A sum of squares for the XY model on a graph of seven sites and nine bonds

Each site has a spin ½ with Pauli matrices X, Y, Z, and a string is a product of these. Enclose the lowest eigenvalue E₀ of
  (a) H = −X₁X₂ − 2X₂X₃ − 2X₂X₄ − X₃X₅ − X₃X₆ − X₄X₅ − X₄X₆ − X₅X₇ − X₆X₇ − Y₁Y₂ − 4Y₂Y₃ − 4Y₂Y₄ − Y₃Y₅ − Y₃Y₆ − Y₄Y₅ − Y₄Y₆ − Y₅Y₇ − Y₆Y₇
  (b) H = −X₁X₂ − 2X₂X₃ − 2X₂X₄ − 2X₃X₅ − 2X₃X₆ − 2X₄X₅ − 2X₄X₆ − 2X₅X₇ − 2X₆X₇ − 4Y₁Y₂ − 2Y₂Y₃ − 2Y₂Y₄ − 4Y₃Y₅ − 4Y₃Y₆ − 4Y₄Y₅ − 4Y₄Y₆ − 4Y₅Y₇ − 4Y₆Y₇

Bounds are rounded outwards (lower ones down, upper ones up). Unless stated otherwise, percentages come from the rounded numbers as printed.

(a) Giving each term its own lowest eigenvalue, E₀ ≥ −26. The aim is to write the energy as a constant plus squares A†A, whose means cannot be negative. H is unchanged by the site permutations (3 4) and (5 6). Average the ground state over the group that these generate, and write ≃ between operators that then have equal means. Then H ≃ −X₁X₂ − 4X₂X₃ − 4X₃X₅ − 2X₅X₇ − Y₁Y₂ − 8Y₂Y₃ − 4Y₃Y₅ − 2Y₅Y₇. In A†A, two strings with real coefficients leave a cross term only if they commute, and a relative factor i reverses that. Take
  A₁ = 6 − X₁X₂ − 2X₄X₆ − 5Y₂Y₄ − iX₂Z₃Y₅
    A₁†A₁ = 67 − 12X₁X₂ − 24X₄X₆ − 60Y₂Y₄ + 4X₁X₂X₄X₆ + 10Z₂Z₃Y₄Y₅ ≃ 67 − 12X₁X₂ − 24X₃X₅ − 60Y₂Y₃ + 4X₁X₂X₃X₅ + 10Z₂Y₃Z₄Y₅
  A₂ = 8 + 2X₃X₅ − 2X₄X₅ − 5X₅X₇ − 6Y₃Y₅ − iY₁Z₂X₃
    A₂†A₂ = 134 + 32X₃X₅ − 32X₄X₅ − 80X₅X₇ − 96Y₃Y₅ − 8X₃X₄ − 20X₃X₇ + 24Z₃Z₅ + 20X₄X₇ + 12Y₁Z₂Z₃Y₅ ≃ 134 − 80X₅X₇ − 96Y₃Y₅ − 8X₃X₄ + 24Z₃Z₅ + 12Y₁Z₂Z₃Y₅
  A₃ = 10X₂ − 8X₄ − 2iY₁Z₂ − 6iZ₂Y₃ + 3iZ₄Y₅
    A₃†A₃ = 213 − 160X₂X₄ − 40Y₁Y₂ − 120Y₂Y₃ − 48Y₄Y₅ + 24Y₁Y₃ − 12Y₁Z₂Z₄Y₅ − 36Z₂Y₃Z₄Y₅ ≃ 213 − 160X₂X₃ − 40Y₁Y₂ − 120Y₂Y₃ − 48Y₃Y₅ + 24Y₁Y₃ − 12Y₁Z₂Z₃Y₅ − 36Z₂Y₃Z₄Y₅
  A₄ = 2Y₁ − 3Y₄ − 2iZ₄X₅ + 2iX₄Z₅
    A₄†A₄ = 21 − 12Y₁Y₄ − 12X₄X₅ − 12Z₄Z₅ − 8Y₄Y₅ ≃ 21 − 12Y₁Y₃ − 12X₃X₅ − 12Z₃Z₅ − 8Y₃Y₅
  A₅ = 7Y₆ − 5Y₇ + 2iX₃Z₆ + 2iX₄Z₆
    A₅†A₅ = 82 − 70Y₆Y₇ − 28X₃X₆ − 28X₄X₆ + 8X₃X₄ ≃ 82 − 70Y₅Y₇ − 56X₃X₅ + 8X₃X₄
Let W = 10A₁†A₁ + 3A₂†A₂ + 3A₃†A₃ + 6A₄†A₄ + 3A₅†A₅, and compare it with the energy term by term:
operator | coefficient in W | in 120H
X₁X₂ | 10·(−12) = −120 | −120
X₂X₃ | 3·(−160) = −480 | −480
X₃X₅ | 10·(−24) + 6·(−12) + 3·(−56) = −480 | −480
X₅X₇ | 3·(−80) = −240 | −240
Y₁Y₂ | 3·(−40) = −120 | −120
Y₂Y₃ | 10·(−60) + 3·(−120) = −960 | −960
Y₃Y₅ | 3·(−96) + 3·(−48) + 6·(−8) = −480 | −480
Y₅Y₇ | 3·(−70) = −210 | −240
X₁X₂X₃X₅ | 10·4 = 40 | 0
Z₂Y₃Z₄Y₅ | 10·10 + 3·(−36) = −8 | 0
X₃X₄ | 3·(−8) + 3·8 = 0 | 0
Z₃Z₅ | 3·24 + 6·(−12) = 0 | 0
Y₁Z₂Z₃Y₅ | 3·12 + 3·(−12) = 0 | 0
Y₁Y₃ | 3·24 + 6·(−12) = 0 | 0
1 | 10·67 + 3·134 + 3·213 + 6·21 + 3·82 = 2083 | 0
So 120H ≃ W − 2083 − 30Y₅Y₇ − 40X₁X₂X₃X₅ + 8Z₂Y₃Z₄Y₅. As ⟨W⟩ ≥ 0 and no string's mean exceeds 1 in size, E₀ ≥ (−2083 − 30 − 40 − 8)/120 = −2161/120 ≥ −18.0084.

For an upper bound, take these blocks side by side (unnormalized, with Z = 1 on ↑):
  |↑⟩ − i|↓⟩ on site 1, with ⟨X₁⟩ = 0, ⟨Y₁⟩ = −1
  3i|↑↑↑⟩ + 4|↑↑↓⟩ + 4|↑↓↑⟩ − 5i|↑↓↓⟩ + 5|↓↑↑⟩ − 4i|↓↑↓⟩ − 4i|↓↓↑⟩ − 3|↓↓↓⟩ on sites 2, 3 and 4, with ⟨X₂⟩ = ⟨X₃⟩ = ⟨X₄⟩ = 0, ⟨Y₂⟩ = −31/33, ⟨Y₃⟩ = ⟨Y₄⟩ = −32/33, ⟨X₂X₃⟩ = ⟨X₂X₄⟩ = 8/33, ⟨Y₂Y₃⟩ = ⟨Y₂Y₄⟩ = 32/33
  2i|↑↑↑⟩ + 4|↑↑↓⟩ + 3|↑↓↑⟩ − 3i|↑↓↓⟩ + 3|↓↑↑⟩ − 3i|↓↑↓⟩ − 4i|↓↓↑⟩ − 2|↓↓↓⟩ on sites 5, 6 and 7, with ⟨X₅⟩ = ⟨X₆⟩ = 0, ⟨Y₅⟩ = ⟨Y₆⟩ = −18/19, ⟨X₅X₇⟩ = ⟨X₆X₇⟩ = 6/19, ⟨Y₅Y₇⟩ = ⟨Y₆Y₇⟩ = 18/19
A term's mean is the product of its parts' means in the blocks. This gives ⟨H⟩ = −2·(8/33) − 2·(8/33) − 6/19 − 6/19 − (−1)·(−31/33) − 4·(32/33) − 4·(32/33) − (−32/33)·(−18/19) − (−32/33)·(−18/19) − (−32/33)·(−18/19) − (−32/33)·(−18/19) − 18/19 − 18/19 = −9949/627 ≤ −15.8676.

Hence −18.0084 ≤ E₀ ≤ −15.8676, a gap of 13% of the trial energy's depth below the spectrum's mean (at 0). Numerically (uncertified) E₀ ≈ −16.5586, so the lower bound has 68% of the slack. Of the unrounded lower bound's slack in the ground state, in shares rounded to add up, the squares in turn hold 15%, 20%, 11%, 14%, 14%, and the leftover terms 26%.

(b) Term by term, E₀ ≥ −49. Average as before. Then H ≃ −X₁X₂ − 4X₂X₃ − 8X₃X₅ − 4X₅X₇ − 4Y₁Y₂ − 4Y₂Y₃ − 16Y₃Y₅ − 8Y₅Y₇. Take
  A₁ = 8 − X₁X₂ − 3X₂X₃ − 4Y₁Y₂ − 3Y₂Y₄
    A₁² = 99 − 16X₁X₂ − 48X₂X₃ − 64Y₁Y₂ − 48Y₂Y₄ + 6X₁X₃ − 8Z₁Z₂ + 24Y₁Y₄ ≃ 99 − 16X₁X₂ − 48X₂X₃ − 64Y₁Y₂ − 48Y₂Y₃ + 6X₁X₃ − 8Z₁Z₂ + 24Y₁Y₃
  A₂ = 9 − 2X₄X₆ − 2X₅X₇ − 7Y₆Y₇ − 2iY₂Z₃X₅ + 2iX₃Y₄Z₅
    A₂†A₂ = 146 − 36X₄X₆ − 36X₅X₇ − 126Y₆Y₇ + 8X₄X₅X₆X₇ + 8X₃Z₄Z₅X₆ − 8X₃Y₄Y₅X₇ − 8Y₂Y₃Y₄Y₅ ≃ 146 − 36X₃X₅ − 36X₅X₇ − 126Y₅Y₇ + 8X₃X₅X₆X₇ + 8Z₃X₄Z₅X₆ − 8Y₃X₄Y₅X₇ − 8Y₂Y₃Y₄Y₅
  A₃ = 7 − X₄X₆ − X₅X₇ − 8Y₄Y₅ − 2iX₃Y₄Z₅
    A₃†A₃ = 119 − 14X₄X₆ − 14X₅X₇ − 112Y₄Y₅ + 2X₄X₅X₆X₇ − 4X₃Z₄Z₅X₆ + 4X₃Y₄Y₅X₇ − 32X₃X₅ ≃ 119 − 46X₃X₅ − 14X₅X₇ − 112Y₃Y₅ + 2X₃X₅X₆X₇ − 4Z₃X₄Z₅X₆ + 4Y₃X₄Y₅X₇
  A₄ = 3X₃X₅ − X₆X₇ − iY₂Z₃X₅ − 2iX₃Y₄Z₅
    A₄†A₄ = 15 − 6X₃X₅X₆X₇ − 6Y₂Y₃ − 12Y₄Y₅ + 4Y₂Y₃Y₄Y₅ ≃ 15 − 6X₃X₅X₆X₇ − 6Y₂Y₃ − 12Y₃Y₅ + 4Y₂Y₃Y₄Y₅
  A₅ = 3Y₁ − 3Y₃ + iX₁Z₂ − 2iX₂Z₃
    A₅†A₅ = 23 − 18Y₁Y₃ + 6Z₁Z₂ − 12X₂X₃
Let W = 3A₁² + 3A₂†A₂ + 6A₃†A₃ + 6A₄†A₄ + 4A₅†A₅:
operator | in W | in 48H
X₁X₂ | 3·(−16) = −48 | −48
X₂X₃ | 3·(−48) + 4·(−12) = −192 | −192
X₃X₅ | 3·(−36) + 6·(−46) = −384 | −384
X₅X₇ | 3·(−36) + 6·(−14) = −192 | −192
Y₁Y₂ | 3·(−64) = −192 | −192
Y₂Y₃ | 3·(−48) + 6·(−6) = −180 | −192
Y₃Y₅ | 6·(−112) + 6·(−12) = −744 | −768
Y₅Y₇ | 3·(−126) = −378 | −384
X₁X₃ | 3·6 = 18 | 0
Z₁Z₂ | 3·(−8) + 4·6 = 0 | 0
Y₁Y₃ | 3·24 + 4·(−18) = 0 | 0
X₃X₅X₆X₇ | 3·8 + 6·2 + 6·(−6) = 0 | 0
Z₃X₄Z₅X₆ | 3·8 + 6·(−4) = 0 | 0
Y₃X₄Y₅X₇ | 3·(−8) + 6·4 = 0 | 0
Y₂Y₃Y₄Y₅ | 3·(−8) + 6·4 = 0 | 0
1 | 3·99 + 3·146 + 6·119 + 6·15 + 4·23 = 1631 | 0
So 48H ≃ W − 1631 − 12Y₂Y₃ − 24Y₃Y₅ − 6Y₅Y₇ − 18X₁X₃. Thus E₀ ≥ (−1631 − 12 − 24 − 6 − 18)/48 = −1691/48 ≥ −35.2292.

For an upper bound, take these blocks side by side:
  3i|↑↑⟩ + 4|↑↓⟩ + 4|↓↑⟩ − 3i|↓↓⟩ on sites 1 and 2, with ⟨X₂⟩ = 0, ⟨Y₂⟩ = −24/25, ⟨X₁X₂⟩ = 7/25, ⟨Y₁Y₂⟩ = 1
  5i|↑↑↑⟩ + 6|↑↑↓⟩ + 7|↑↓↑⟩ − 6i|↑↓↓⟩ + 6|↓↑↑⟩ − 7i|↓↑↓⟩ − 6i|↓↓↑⟩ − 5|↓↓↓⟩ on sites 3, 6 and 7, with ⟨X₃⟩ = ⟨X₆⟩ = ⟨X₇⟩ = 0, ⟨Y₃⟩ = ⟨Y₇⟩ = −72/73, ⟨Y₆⟩ = −71/73, ⟨X₃X₆⟩ = ⟨X₆X₇⟩ = 12/73, ⟨Y₃Y₆⟩ = ⟨Y₆Y₇⟩ = 72/73
  5i|↑↑⟩ + 6|↑↓⟩ + 6|↓↑⟩ − 5i|↓↓⟩ on sites 4 and 5, with ⟨X₄⟩ = ⟨X₅⟩ = 0, ⟨Y₄⟩ = ⟨Y₅⟩ = −60/61, ⟨X₄X₅⟩ = 11/61, ⟨Y₄Y₅⟩ = 1
This gives ⟨H⟩ = −7/25 − 2·(12/73) − 2·(11/61) − 2·(12/73) − 4 − 2·(−24/25)·(−72/73) − 2·(−24/25)·(−60/61) − 4·(−72/73)·(−60/61) − 4·(72/73) − 4 − 4·(−60/61)·(−71/73) − 4·(−60/61)·(−72/73) − 4·(72/73) ≤ −32.5585.

Hence −35.2292 ≤ E₀ ≤ −32.5585, a gap of 8.2% of the trial energy's depth below the spectrum's mean (at 0). Numerically E₀ ≈ −33.4461, so the lower bound has 67% of the slack. The squares hold 16%, 17%, 22%, 8%, 14%, and the leftover terms 23%.